Inner projections for two electrons on a 4-sphere, with screened Coulomb repulsion

Two electrons on the surface of a 4-sphere in ℝ⁵ have H = −½(∇₁² + ∇₂²) + V, with V = 3/(r + r³) along the chord r, for unit radius. E is the lowest level of symmetry ³Pᵉ, whose states are functions of r times x₁y₂ − x₂y₁.

Bounds are rounded outwards (lower ones down, upper ones up). Gaps come from the printed numbers.

Write the state as f(r) times the free state with orbital momenta 1 and 1. On f, H = 4 + K + V, and means ⟨…⟩ have the weight r⁵(4 − r²)² on [0, 2]. Here Krᵏ = ¼k(k + 10) rᵏ − k(k + 4) rᵏ⁻², so Kr = −5/r + (11/4)r and Kr² = −12 + 6r². Its levels are 0, 6, 14, … ⟨Krᵏ⟩ = 0 and ⟨r⟩ = 320/231 give ⟨r⁻¹⟩ = 16/21, ⟨r²⟩ = 2, ⟨r³⟩ = 1280/429, ⟨r⁴⟩ = 32/7, ⟨r⁵⟩ = 1024/143, ⟨r⁶⟩ = 80/7 and ⟨r⁷⟩ = 4096/221.

Schwarz's inequality gives V ≥ |g⟩⟨g|/⟨g²/V⟩ for any g. Choosing g = (K − ε)f makes this weaker repulsion solvable: it lifts as many of K's levels above ε as the quadratic form G = ⟨fg⟩ + ⟨g²/V⟩ has negative directions. Try f = 1 + (3/5)r, with Kf = −3/r + (33/20)r and 1/V = (r + r³)/3:
⟨f²⟩ = ⟨1 + (6/5)r + (9/25)r²⟩ = 1 + 128/77 + 18/25 = 6511/1925
⟨f Kf⟩ = ⟨−3/r − 9/5 + (33/20)r + (99/100)r²⟩ = −16/7 − 9/5 + 16/7 + 99/50 = 9/50
⟨(r + r³)f²⟩ = ⟨r + (6/5)r² + (34/25)r³ + (6/5)r⁴ + (9/25)r⁵⟩ = 320/231 + 12/5 + 8704/2145 + 192/35 + 9216/3575 = 1194196/75075
⟨(r + r³)f Kf⟩ = ⟨−3 − (9/5)r − (27/20)r² − (81/100)r³ + (33/20)r⁴ + (99/100)r⁵⟩ = 201291/50050
⟨(r + r³)(Kf)²⟩ = ⟨9/r − (9/10)r − (2871/400)r³ + (1089/400)r⁵⟩ = 48/7 − 96/77 − 1392/65 + 6336/325 = 7104/1925.
So G ≈ 1.4101 − 6.0635ε + 5.3022ε², negative from 0.325 to 0.819. Hence E − 4 ≥ 0.818.

At ε = 0.843, one level must be lifted:
f = 1 + 0.71r − 0.087r²
g = −3.55/r + 0.201 + 1.35397r − 0.448659r²
⟨fg⟩ ≈ ⟨−3.55/r − 2.3195 + 1.80553r + 0.4951727r² − 0.4363433r³ + 0.03903333r⁴⟩ ≈ −2.65622
⟨g²/V⟩ ≈ ⟨4.200833/r − 0.4757 + 1.009905r + 0.7675583r² − 2.639971r³ + 0.8382777r⁴ + 0.6180562r⁵ − 0.4049806r⁶ + 0.0670983r⁷⟩ ≈ 2.65539.
G ≈ −0.00083 < 0, so E − 4 ≥ 0.843. Bazley's projection on 1, 2, 4, 8 and 16 of K's eigenfunctions gives 0.686, 0.812, 0.8408, 0.84317 and 0.8432750.

Building f from the first n of 1, r, r², …, with Rayleigh–Ritz in the same, encloses E − 4. Gaps are relative to V's shift of this level, about 0.843.
n | lower | upper | gap | time
2 | 0.8390 | 0.8437 | 0.56% | 40 ms
3 | 0.843251 | 0.843281 | 0.0036% | 10 ms
4 | 0.843268 | 0.843281 | 0.0015% | 10 ms
6 | 0.843279538 | 0.843279625 | 1.0×10⁻⁵% | 20 ms
So 4.843279538 ≤ E ≤ 4.843279625.